Two protons and two neutrons in the 0h11/2 shell with an attraction in J = 11 pairs alone: bounds on the lowest I = 0, T = 0 level

Two protons and two neutrons occupy one j = 11/2 orbit, a finite basis of 24 states. In MeV,
H = −n₁₁,
where n_J counts the pairs of angular momentum J = 0, …, 11 (isospin 1 for even J, 0 for odd). The lowest level thus has as many J = 11 pairs as its quantum numbers permit. Bound E, the lowest of the four levels with total spin I = 0 and isospin T = 0.

After allowing for any numerical error, bounds are rounded outwards (lower ones down, upper ones up), and the certificate's collected terms down. Gaps and percentages come from the printed numbers.

⟨H⟩ depends only on the mean n_J ≥ 0, so minimizing it under any conditions that every state obeys bounds E from below. There are 4·3/2 = 6 pairs, so E ≥ 6·(−1) = −6. Written as a sum over pairs, T² fixes Y = n₀ + n₂ + n₄ + n₆ + n₈ + n₁₀ at T(T + 1)/2 + 3·4·2/8 = 3. Likewise I² fixes X = 2 n₁ + 6 n₂ + 12 n₃ + 20 n₄ + 30 n₅ + 42 n₆ + 56 n₇ + 72 n₈ + 90 n₉ + 110 n₁₀ + 132 n₁₁ at I(I + 1) + 4·2·j(j + 1) = 286. These sum rules give −2.154, at n₀ = 3, n₁ = 11/13 and n₁₁ = 28/13.

The square of the rank-k multipole operator (k = 2, …, 11) can't be negative. Recoupled into pairs, it is G_k = 4 + 2 Σ R_k(J) n_J ≥ 0, with R_k(J) = −12(−1)^J{11/2 11/2 J; 11/2 11/2 k} (a 6j symbol). The isovector one (k ≥ 1) is G′_k = 12 + 2 (Σ_(J even) − 3 Σ_(J odd)) R_k(J) n_J ≥ 0. The SO(5) quasi-spin Casimir gives n₀ = [(4 − v)(26 − v)/4 + t(t + 1)]/12 at seniority v and reduced isospin t. State counting allows (v, t) = (0, 0) and (4, 0), with n₀ = 13/6 and 0, so n₀ ≤ 13/6.

Of these 22 inequalities the minimum violates six. Each step imposes the violated one that raises the bound most. Only the closest runners-up are named, and bounds come from the unrounded minima.
1. G₃ = 4 − (6006 n₀ + 4998 n₁ + 3198 n₂ + 1006 n₃ − 1058 n₄ − 2450 n₅ − 2730 n₆ − 1722 n₇ + 294 n₈ + 2358 n₉ + 2574 n₁₀ − 2178 n₁₁)/3003 is −24/13 there. Imposing G₃ ≥ 0 gives E ≥ −2.051, at n₀ ≈ 0.762, n₁ ≈ 0.949, n₂ ≈ 2.24 and n₁₁ ≈ 2.05. In its place, G₅ (which was −2.7) would give −2.091, n₀ ≤ 13/6 would give −2.116 and G₇ (which was −2.3) would give −2.117.
Now all 22 hold. For a certificate, subtract the conditions with rounded multipliers, collect terms, and give all 6 pairs the lowest coefficient:
H ≥ H − 0.056 G₃ − 0.00134 (Y − 3) + 0.00872 (X − 286)
≥ −2.7139 + 0.1106 n₀ + 0.1106 n₁ + 0.1106 n₂ + 0.1233 n₃ + 0.1533 n₄ + 0.2159 n₅ + 0.3139 n₆ + 0.4562 n₇ + 0.6319 n₈ + 0.8287 n₉ + 1.0058 n₁₀ + 0.1104 n₁₁
≥ −2.7139 + 6·0.1104 ≥ −2.052. The unrounded certificate, which isn't printed, proves the stronger −2.051.
Leaving out one group at a time, the linear program falls to −2.116 without the odd-rank G_k, and can spare seniority, the G′_k or the even-rank G_k.

Trial states in this sector bound E from above. The one of seniority 0, with n_J ≈ 2.17, 0.12, 0.06, 0.27, 0.12, 0.42, 0.17, 0.58, 0.22, 0.73, 0.27, 0.88, gives E ≤ −0.884. One of greatest G₂, with n_J ≈ 0.99, 0.69, 1.71, 0.28, 0.29, 0.02, 0.01, 0.0006, 0.0001, 0.0007, 8×10⁻⁷, 2.00, gives E ≤ −1.999. The best I = 0, T = 0 vector in 256 determinants (90 ms), with n_J ≈ 0.96, 0.69, 1.75, 0.29, 0.28, 0.02, 0.01, 0.0002, 3×10⁻⁵, 2×10⁻⁷, 0.00, 2.00, gives E ≤ −2.0000. The best vector's excess of 0.0520 MeV over −2.052 comes from the certificate's terms (multiplier times value in the unrounded state), led by 0.056·0.552 for G₃ (59%), 0.0429·0.284 for n₄ (23%), 0.0129·0.294 for n₃ (7%), 0.1055·0.0196 for n₅ (4%) and 0.2035·0.00772 for n₆ (3%). The other 4% is rounding and smaller terms.

For O of the form a†a†a† (T1) or a†a†a (T2), the three-body terms of O†O + OO† ≥ 0 cancel, which leaves 61 matrix conditions on the n_J, of size ≤ 12. Step 1 violates nine, above all T2 at rank 13/2 and isospin 1/2. That one implies −11 n₀ + 69 n₁ − 12 n₂ + 136 n₃ + 11 n₄ + 72 n₅ + 19 n₆ + 49 n₇ + 24 n₈ + 28 n₉ + 32 n₁₀ − 23 n₁₁ ≥ 0, where step 1 has −17, and this cut alone gives −2.048. With all 61, a minimum (uncertified) has n_J ≈ 1.26, 0.69, 1.44, 0.31, 0.28, 0.00, 0.00, 0.00, 0.00, 0.00, 0.02, 2.01.
conditions | E ≥ | gap | time
sum rules | −2.154 | 14% | <1 ms
linear program | −2.051 | 4.6% | 4 ms
+ T1 | −2.051 | 4.6% | 50 ms
+ T2 | −2.0070 | 0.63% | 0.1 s
Gaps to the upper bound are shares of the 1.1154 MeV of binding below −0.8846, the mean energy of all T = 0 states. So −2.0070 ≤ E ≤ −2.0000 MeV, with the lower bound from the T2 row, whose own certificate isn't printed.

Adding ⟨H⟩ ≤ −1.99 (just above the upper bound) and extremizing each n_J encloses its mean in the true lowest state.
J | linear program | + T1, T2
0 | 0.00 to 2.17 | 0.29 to 1.54
1 | 0.00 to 1.01 | 0.33 to 0.95
2 | 0.29 to 3.00 | 1.01 to 2.64
3 | 0.00 to 1.01 | 0.04 to 0.68
4 | 0.00 to 0.96 | 0.00 to 0.64
5 | 0.00 to 0.49 | 0.00 to 0.17
6 | 0.00 to 0.30 | 0.00 to 0.18
7 | 0.00 to 0.18 | 0.00 to 0.08
8 | 0.00 to 0.12 | 0.00 to 0.07
9 | 0.00 to 0.09 | 0.00 to 0.05
10 | 0.00 to 0.07 | 0.00 to 0.04
11 | 1.99 to 2.06 | 1.99 to 2.01
An average state of this isospin has n₀ = 1/22, so the lowest one has at least 6.3 times as many J = 0 pairs.